Two bosons and an impurity in a one-dimensional trap

Two identical bosons A of mass 1 and an atom B of mass 6 move on a continuous line, each in a harmonic trap with ħ = ω = 1. Pairs repel by gδ(x − x′), with g(AA) = 0.5 and g(AB) = 5. E is the third level of even parity of the internal motion, without the centre of mass's ½.

Bounds are rounded outwards (lower ones down, upper ones up). Gaps come from the printed numbers.

In mass-scaled coordinates this is a plane oscillator, where a pair of reduced mass μ makes a δ line of strength γ = g√μ: 0.5√(1/2) = 0.35355 for AA and 5√(6/7) = 4.6291 for AB. Each ordering fills a wedge of angle φ, with cos²φ = (1/2) × (6/7)/1² = 3/7 (49.107°) for AAB and cos²φ = (6/7) × (6/7)/6² = 1/49 (81.787°) for ABA. Free levels are 1, 3, 3, 5, 5, 5, 7, 7, …, and hard cores on all three pairs give 3 + 180°/81.787° in ABA, so 3 ≤ E ≤ 5.201.

In the free states with (2, 0) and (0, 2) quanta along and across AA, √π V = 0.35355 × [[1, 0], [0, 1/2]] + 2 × 4.6291 × [[17/49, 18/49], [18/49, 41/98]] ≈ [[3.566, 3.401], [3.401, 4.050]], with eigenvalues 0.398 and 7.218, so first order estimates 3 + 7.218/√π = 7.072, beyond even the hard-core value.

Weinstein weakens each line by letting it act on only n Hermite modes. With G their free resolvent, each negative eigenvalue of 1/γ + G(ε) is a level lifted above ε. Take ε = 4.03 and the mode exp(−x²/2), which leaves 3.53 for the motion across. On one line G = Γ(−1.515)/2Γ(−1.015) = 0.0177. Between lines √π G = Σⱼ C(2j, j) 4⁻ʲ cos²ʲφ/(2j + 1 − ε):
AA and AB: −1/3.03 − (3/14)/1.03 + (27/392)/0.97 + (135/5488)/2.97 + 0.00922/4.97 + …, so the whole series gives G = −0.2574
AB and the other AB: −1/3.03 − (1/98)/1.03 + (3/19208)/0.97 + 2.66×10⁻⁶/2.97 + 4.74×10⁻⁸/4.97 + …, so G = −0.1917.
On AA and the normalized sum of the AB modes (whose coupling to AA gains √2), 1/γ + G = [[2.8284 + 0.0177, −0.3640], [−0.3640, 0.2160 + 0.0177 − 0.1917]], with eigenvalues −0.0045 and 2.89. Of three free levels under 4.03, two can stay, so E ≥ 4.03. At 4.08, [[2.875, −0.349], [−0.349, 0.075]] lifts zero of three, too few.

Rayleigh–Ritz with polynomials in each wedge's polar coordinates gives upper bounds. Gaps are relative to the shift from 3, about 1.59.
n | trial functions | lower | upper | gap | time
1 | hard cores | 4.03 | 5.21 | 74% | 40 ms
2 | 15 | 4.21 | 5.16 | 60% | 40 ms
4 | 45 | 4.562 | 4.590 | 1.8% | 50 ms
8 | 91 | 4.5840 | 4.5891 | 0.32% | 80 ms
16 | 191 | 4.5877 | 4.5891 | 0.088% | 0.14 s
32 | 305 | 4.58864 | 4.58903 | 0.025% | 0.32 s
So 4.58864 ≤ E ≤ 4.58903. Eight modes give 4.430 without AA (whose trial ⟨V⟩ is 0.120) and 3.174 without AB (whose trial ⟨V⟩ is 0.442).

The same methods enclose the other low levels of this symmetry.
level | free | bounds (lower at n = 8) | all cores hard
lowest | 1 | [2.6982, 2.6998] | 1 + 180°/81.787° ≈ 3.201 in ABA
second | 3 | [3.145997, 3.145998] | 1 + 180°/49.107° ≈ 4.665 in AAB
fourth | 5 | [5.133878, 5.133884] | 3 + 180°/49.107° ≈ 6.665 in AAB
fifth | 5 | [6.295824, 6.295828] | 5 + 180°/81.787° ≈ 7.201 in ABA
sixth | 5 | [6.491, 6.503] | 1 + 540°/81.787° ≈ 7.603 in ABA

Scaling all couplings:
g(AA), g(AB) | lower at n = 16 | upper
0.05, 0.5 | 3.359947 | 3.359993
0.25, 2.5 | 4.16948 | 4.17043
1, 10 | 4.9289 | 4.9300
5, 50 | 5.16597 | 5.16626